The one-dimensional soft-Coulomb model of [Li–He–H–H]³⁺

Four electrons on a continuous line repel by w(r) = 1/√(r² + 1), in atomic units. Fixed nuclei of charges 3, 2, 1 and 1 at x = −5, −2, 1 and 5 attract each with v(x) = −3/√((x + 5)² + 1) − 2/√((x + 2)² + 1) − 1/√((x − 1)² + 1) − 1/√((x − 5)² + 1). E is the lowest singlet, and E′ the lowest triplet. Nuclear repulsion is not included.

Bounds, including those on v, orbital energies and Onsager's cost, are rounded outwards (lower ones down, upper ones up). Gaps and the percentage recovered come from the printed numbers.

Cutting the line at ±13 with Neumann conditions can only lower E, and v ≥ −0.680 outside. With one, two, three or four electrons out there, their repulsion dropped and the rest bounded as below, the energy is at least −8.064 − 0.680 = −8.744, −6.009 − 2 × 0.680 = −7.369, −3.326 − 3 × 0.680 = −5.366 or −4 × 0.680 = −2.720. So a lower bound for |x| < 13 holds on the whole line, up to −8.744.

At the nuclei, v(−5) = −3 − 2/√10 − 1/√37 − 1/√101 = −3.896, v(−2) = −3/√10 − 2 − 1/√10 − 1/√50 = −3.406, v(1) = −3/√37 − 2/√10 − 1 − 1/√17 = −2.368 and v(5) = −3/√101 − 2/√50 − 1/√17 − 1 = −1.824. Inside the cuts, orbitals 1 to 5 have energies of at least −3.326, −2.920, −2.346, −2.043, −1.714. Dropping w gives E ≥ −2 × 3.326 − 2 × 2.920 = −12.492.

Onsager: w is positive definite, so the four electrons with countercharges 1.7, 1.4, 0.5 and 0.1 at −5, −2, 1 and 5 have energy ≥ 0, self-terms included. In place of their repulsion, v becomes −1.3/√((x + 5)² + 1) − 0.6/√((x + 2)² + 1) − 0.5/√((x − 1)² + 1) − 0.9/√((x − 5)² + 1), at a cost of ½(4 + 1.7² + 1.4² + 0.5² + 0.1²)w(0) + 3.08w(3) + 0.05w(4) + 0.85w(6) + 0.14w(7) + 0.17w(10) ≤ 5.718. The new levels inside the cuts give E ≥ −2 × 1.318 − 2 × 1.054 − 5.718 = −10.462, recovering 70% of w's effect (about 2.90).

A preliminary trial state gives E ≤ −9.59. Bazley's inequality w ≥ P[P(w + c)⁻¹P]⁻¹P − c holds for any projection P and shift c > 0. If P keeps the orbital products with energy under the cutoff −9.59 + 6c, all others stay at or above −9.59, and a finite matrix gives the bound. Projected singly, the pairs in the orbitals (1,1,2,2), even or odd under exchange, would trade means for harmonic means:
pair | number | ⟨w⟩ | 1/⟨1/(w + 0.02)⟩ − 0.02
(1,1) even | 1 | 0.724 | 0.641
(1,2) odd | 3 | 0.487 − 0.093 ≈ 0.394 | 0.353
(1,2) even | 1 | 0.487 + 0.093 ≈ 0.580 | 0.468
(2,2) even | 1 | 0.636 | 0.500
First order is about −12.492 + 0.724 + 3 × 0.394 + 0.580 + 0.636 ≈ −9.370. The cutoff −9.47 keeps 83 singlets and gives −9.614. The best trial state's main configurations in the first eight orbitals have these uncertified weights.
orbitals | energy | in that matrix's lowest state | in the best trial state
(1,1,2,2) | −2 × 3.326 − 2 × 2.920 = −12.492 | 0.6435 | 0.6373
(1,1,2,4) | −2 × 3.326 − 2.920 − 2.043 = −11.615 | 0.1492 | 0.1521
(1,1,2,3) | −2 × 3.326 − 2.920 − 2.346 = −11.918 | 0.1483 | 0.1500
(1,2,2,3) | −3.326 − 2 × 2.920 − 2.346 = −11.512 | 0.0410 | 0.0394
(1,2,2,5) | −3.326 − 2 × 2.920 − 1.714 = −10.880 | 0.0025 | 0.0026
(1,2,3,3) | −3.326 − 2.920 − 2 × 2.346 = −10.938 | 0.0023 | 0.0026
(1,2,3,4) | −3.326 − 2.920 − 2.346 − 2.043 = −10.635 | 0.0026 | 0.0025
all others | – | 0.0106 | 0.0135

Rayleigh–Ritz with walls at ±13 gives upper bounds, and gaps are relative to w's effect, 2.90.
c | cutoff | Neumann states | lower | upper | gap | time
0.02 | −9.47 | 83 | −9.614 | −9.592 | 0.76% | 70 ms
0.15 | −8.69 | 204 | −9.6036 | −9.5945 | 0.31% | 0.11 s
0.3 | −7.79 | 492 | −9.5994 | −9.5953 | 0.14% | 0.23 s
0.5 | −6.59 | 1330 | −9.5974 | −9.5956 | 0.062% | 1.1 s
So −9.5974 ≤ E ≤ −9.5956. The trial state has ⟨Σw⟩ ≈ 2.60 and largest natural occupations 1.991, 1.946, 0.050, 0.009, with 1.98, 1.57, 0.44 and 0.01 electrons nearest to x = −5, −2, 1 and 5.

The same method encloses the other state.
state | bound without w (inside the cuts) | main orbitals and weight | lower | upper | minus E
lowest triplet | −11.918 | (1,1,2,4), 46% | −9.4204 | −9.4163 | [0.1752, 0.1811]

Moving the four nuclei gives:
spacings | nuclear repulsion | that plus E | E′ − E
2, 2, 3 | 5.4380 | [−5.5226, −5.5179] | [0.2445, 0.2541]
2.5, 2.5, 3.5 | 4.5135 | [−5.6810, −5.6767] | [0.2073, 0.2159]
3, 3, 4 | 3.84691 | [−5.7505, −5.7486] | [0.1752, 0.1811]
3.5, 3.5, 4.5 | 3.3469 | [−5.7899, −5.7856] | [0.1457, 0.1569]
4.5, 4.5, 5.5 | 2.6510 | [−5.8351, −5.8271] | [0.1117, 0.1273]
The total falls at each step outwards.